30 free fermions in a polyomino of 13 squares

· A · B C ·
D E F G H I
J K · L M ·

A to M are unit squares. Spinless fermions fill the lowest 30 levels λₙ of the continuum −∇² in their union, which has hard walls. Bound each level and the total energy. Which level is sin πx sin πy?

Bounds are rounded outwards (lower ones down, upper ones up). Gaps and percentages come from the printed bounds.

With area 13, the Li–Yau bound on the sum is 2π×30²/13 ≥ 434.9. Cutting the region into rectangles, and freeing each side that isn't entirely wall, lowers every level. A rectangle's levels are π² times the sum of (half-waves/length)² along x and y:

piece | size | hard on | levels/π²
A | 1×1 | left, right, top | 1 + (1/2)² = 5/4; too high: 1 + (3/2)² = 13/4
BCGHLM | 2×3 | bottom, top | 0 + (1/3)² = 1/9; (1/2)² + (1/3)² = 13/36; 0 + (2/3)² = 4/9; (1/2)² + (2/3)² = 25/36; 0 + 1 = 1; 1 + (1/3)² = 10/9; (1/2)² + 1 = 5/4; 1 + (2/3)² = 13/9; 0 + (4/3)² = 16/9; 1 + 1 = 2; (1/2)² + (4/3)² = 73/36; (3/2)² + (1/3)² = 85/36; (3/2)² + (2/3)² = 97/36; 0 + (5/3)² = 25/9; 1 + (4/3)² = 25/9; (1/2)² + (5/3)² = 109/36; too high: (3/2)² + 1 = 13/4
DEJK | 2×2 | left, bottom | (1/4)² + (1/4)² = 1/8; (1/4)² + (3/4)² = 5/8; (3/4)² + (1/4)² = 5/8; (3/4)² + (3/4)² = 9/8; (1/4)² + (5/4)² = 13/8; (5/4)² + (1/4)² = 13/8; (3/4)² + (5/4)² = 17/8; (5/4)² + (3/4)² = 17/8; (1/4)² + (7/4)² = 25/8; (5/4)² + (5/4)² = 25/8; (7/4)² + (1/4)² = 25/8; too high: (3/4)² + (7/4)² = 29/8
F | 1×1 | bottom, top | 0 + 1 = 1; 1 + 1 = 2; too high: 0 + 2² = 4
I | 1×1 | right, bottom, top | (1/2)² + 1 = 5/4; too high: (3/2)² + 1 = 13/4

Hard partitions raise every level:

piece | size | levels/π²
A, F, I | 1×1 | 1 + 1 = 2; too high: 1 + 2² = 5
BCGHLM | 2×3 | (1/2)² + (1/3)² = 13/36; (1/2)² + (2/3)² = 25/36; 1 + (1/3)² = 10/9; (1/2)² + 1 = 5/4; 1 + (2/3)² = 13/9; 1 + 1 = 2; (1/2)² + (4/3)² = 73/36; (3/2)² + (1/3)² = 85/36; (3/2)² + (2/3)² = 97/36; 1 + (4/3)² = 25/9; (1/2)² + (5/3)² = 109/36; (3/2)² + 1 = 13/4; 1 + (5/3)² = 34/9; (3/2)² + (4/3)² = 145/36; 2² + (1/3)² = 37/9; (1/2)² + 2² = 17/4; 2² + (2/3)² = 40/9; too high: 1 + 2² = 5
DEJK | 2×2 | (1/2)² + (1/2)² = 1/2; (1/2)² + 1 = 5/4; 1 + (1/2)² = 5/4; 1 + 1 = 2; (1/2)² + (3/2)² = 5/2; (3/2)² + (1/2)² = 5/2; 1 + (3/2)² = 13/4; (3/2)² + 1 = 13/4; (1/2)² + 2² = 17/4; 2² + (1/2)² = 17/4; too high: (3/2)² + (3/2)² = 9/2

Crouzeix–Raviart levels μₙ on triangles of diameter at most h give 1/λₙ ≤ 1/μₙ + (0.1893h)² (Liu). This proves λ₃₅ ≥ 44.2, which lets the Lehmann–Goerisch method turn 34 piecewise polynomial Ritz functions into lower bounds. Level by level, there are four lower bounds and two upper ones:

n | ≥ cut | ≥ enclosing 6×3 box | ≥ Liu | ≥ Lehmann | ≤ Ritz | ≤ partitioned
1 | 1.09 | 1.37 | 3.01 | 3.0401 | 3.0402 | 3.57
2 | 1.23 | 2.19 | 4.30 | 4.3318 | 4.3319 | 4.94
3 | 3.56 | 3.56 | 6.75 | 6.7821 | 6.7822 | 6.86
4 | 4.38 | 4.66 | 7.96 | 8.0621 | 8.0622 | 10.97
5 | 6.16 | 5.48 | 8.77 | 8.8555 | 8.8556 | 12.34
6 | 6.16 | 5.48 | 11.17 | 11.2549 | 11.2550 | 12.34
7 | 6.85 | 6.85 | 11.85 | 11.9358 | 11.9360 | 12.34
8 | 9.86 | 7.95 | 13.44 | 13.5391 | 13.5392 | 14.26
9 | 9.86 | 8.77 | 13.82 | 13.9296 | 13.9297 | 19.74
10 | 10.96 | 10.14 | 14.66 | 14.7714 | 14.7715 | 19.74
11 | 11.10 | 10.96 | 14.75 | 14.8667 | 14.8668 | 19.74
12 | 12.33 | 10.96 | 17.18 | 17.3313 | 17.3314 | 19.74
13 | 12.33 | 11.24 | 19.58 | 19.7392 | 19.7393 | 19.74
14 | 12.33 | 12.33 | 19.60 | 19.7747 | 19.7749 | 20.02
15 | 14.25 | 14.25 | 20.45 | 20.6350 | 20.6351 | 23.31
16 | 16.03 | 14.25 | 22.56 | 22.8479 | 22.8481 | 24.68
17 | 16.03 | 14.53 | 22.96 | 23.2215 | 23.2216 | 24.68
18 | 17.54 | 16.72 | 25.27 | 25.6420 | 25.6422 | 26.60
19 | 19.73 | 17.82 | 26.07 | 26.3967 | 26.3970 | 27.42
20 | 19.73 | 17.82 | 26.24 | 26.5690 | 26.5692 | 29.89
21 | 20.01 | 18.64 | 28.01 | 28.3776 | 28.3780 | 32.08
22 | 20.97 | 18.64 | 28.90 | 29.2699 | 29.2702 | 32.08
23 | 20.97 | 19.73 | 29.68 | 30.0762 | 30.0766 | 32.08
24 | 23.30 | 20.01 | 30.31 | 30.7039 | 30.7045 | 37.29
25 | 26.59 | 21.93 | 33.71 | 34.1667 | 34.1678 | 39.76
26 | 27.41 | 21.93 | 35.44 | 35.9753 | 35.9771 | 40.58
27 | 27.41 | 23.30 | 35.92 | 36.5774 | 36.5802 | 41.95
28 | 29.88 | 23.30 | 36.59 | 37.1673 | 37.1699 | 41.95
29 | 30.84 | 24.39 | 37.18 | 38.0129 | 38.0158 | 41.95
30 | 30.84 | 26.59 | 38.62 | 39.3780 | 39.3813 | 43.87

Below, bracketing sums the cut and partitioned columns, and the finer Liu row and the last row sum theirs. The other rows are separate runs. Rows with a polynomial degree use Lehmann–Goerisch and Ritz, on meshes that are plain or graded towards the re-entrant corners. Liu's totals are compared with the last upper bound.

method | size | total ≥ | total ≤ | gap/upper | time
bracketing | 5 and 5 pieces | 469 | 737 | 36% | –
Liu, h = 0.35 | 580 edges | 549.7 | – | 16% | 90 ms
Liu, h = 0.088 | 9808 edges | 644.7 | – | 1.3% | 2.3 s
degree 2 | 165 functions | no bound, as Ritz value 34 is 46.31 | 699.1 | – | 20 ms
degree 3 | 403 functions | 616 | 657 | 6.2% | 60 ms
degree 3, graded | 1117 functions | 636 | 655 | 2.9% | 0.2 s
degree 5, graded | 5251 functions | 653.231 | 653.251 | 0.0031% | 0.8 s

The function sin πx sin πy vanishes on every grid line, so 2π² = 19.739… is an exact level. Only the enclosure of λ₁₃ contains it, so it is that level, and simple. It has 13 nodal domains, which is all that Courant's theorem allows.